Ground state of a quantum graph with two independent loops and five Dirichlet ends

The wires are AD, BC, DE, EG, FI, GH, HI, AO, GO, IO of length 1; AB, BH, EF, DO, FO of length 2. On each, the Hamiltonian is −d²/dx². At an end marked O, ψ = 0. At the vertices A to I, ψ is continuous and its outgoing slopes add up to zero. Bound the lowest level λ₁.

Bounds are rounded outwards (lower ones down, upper ones up), and the tabulated energies are rounded up. Gaps come from the printed bounds.

The total length is 20, and cutting BC would isolate a part from O, so rearrangement onto an interval with one free end gives λ₁ ≥ π²/1600 ≥ 0.00616.

The torsion function w solves −w″ = 1. Its vertex values, named after the vertices, obey Σ(own − neighbour's)/ℓ = Σℓ/2, summed over a vertex's wires, of lengths ℓ:

5A − B − 2D = 4
−A + 4B − 2C − H = 5
−2B + 2C = 1
−2A + 5D − 2E = 4
−2D + 5E − F − 2G = 4
−E + 4F − 2I = 5
−2E + 6G − 2H = 3
−B − 2G + 5H − 2I = 4
−2F − 2H + 6I = 3

So (A, B, C, D, E, F, G, H, I) = (1711, 3215, 3420, 1850, 2094, 1818, 1656, 2259, 1564)/410.

wire | ℓ | w, with x from the first end | maximum | ∫w | ∫w²
AB | 2 | 1711/410 + 581x/205 − x²/2 | 7.841 at B | 12.681 | 82.69
AD | 1 | 1711/410 + 172x/205 − x²/2 | 4.525 at x = 172/205 | 4.426 | 19.60
BC | 1 | 643/82 + x − x²/2 | 342/41 at C | 8.175 | 66.85
BH | 2 | 643/82 − 34x/205 − x²/2 | 7.841 at B | 14.018 | 99.20
DE | 1 | 185/41 + 449x/410 − x²/2 | 5.107 at E | 4.893 | 23.97
EF | 2 | 1047/205 + 136x/205 − x²/2 | 5.327 at x = 136/205 | 10.208 | 52.22
EG | 1 | 1047/205 − 233x/410 − x²/2 | 5.107 at E | 4.657 | 21.78
FI | 1 | 909/205 − 49x/410 − x²/2 | 4.434 at F | 4.208 | 17.74
GH | 1 | 828/205 + 404x/205 − x²/2 | 5.510 at H | 4.858 | 23.78
HI | 1 | 2259/410 − 49x/41 − x²/2 | 5.510 at H | 4.746 | 22.76
AO | 1 | 1711/410 − 753x/205 − x²/2 | 4.173 at A | 2.170 | 6.16
DO | 2 | 185/41 − 103x/82 − x²/2 | 185/41 at D | 5.179 | 16.85
FO | 2 | 909/205 − 499x/410 − x²/2 | 4.434 at F | 5.101 | 16.33
GO | 1 | 828/205 − 1451x/410 − x²/2 | 4.039 at G | 2.103 | 5.78
IO | 1 | 782/205 − 1359x/410 − x²/2 | 3.815 at I | 1.991 | 5.18

For a positive function, the least value of −w″/w is a lower bound (Barta), so λ₁ ≥ 1/max w ≥ 0.1198. As a trial state, w gives λ₁ ≤ ∫w/∫w² ≈ 89.41/480.9, at most 0.1860.

Grounding one more vertex (ψ = 0 there) gives a lowest level of at most λ₂. The new torsion function peaks at 5.723 for A, 4.260 for B, 4.659 for C, 6.753 for D, 6.837 for E, 7.392 for F, 6.709 for G, 5.025 for H and 6.927 for I. With B grounded it has A = 13276/6385, C = 1/2, D = 4084/1277, E = 25004/6385, F = 22823/6385, G = 35817/12770, H = 19144/6385, I = 34363/12770 and peaks on EF, so Barta gives λ₂ ≥ 0.234.

With more digits, the energy of w is 89.412/480.90 ≈ 0.18593, and its variance is 20/480.90 − 0.18593² ≈ 0.00702. Temple's bound is 0.18593 − 0.00702/(0.234 − 0.18593), so λ₁ ≥ 0.0398, no better than Barta's 0.1198. Each further step solves −v″ = w and replaces w by v. The table gives its energy and variance, and Temple's bound both with λ₂ ≥ 0.234 and with λ₂ ≥ 0.428, which an exact count of levels proves.

step | upper | variance | lower, with 0.234 | with 0.428 | smaller gap/upper | time so far
1 | 0.18593 | 0.00702 | 0.0398 | 0.1569 | 16% | <1 ms
2 | 0.17803 | 0.000366 | 0.1714 | 0.1765 | 0.86% | 2 ms
3 | 0.1768746 | 5.9×10⁻⁵ | 0.17584 | 0.17663 | 0.14% | 4 ms
4 | 0.1766814 | 9.95×10⁻⁶ | 0.176507 | 0.176641 | 0.023% | 7 ms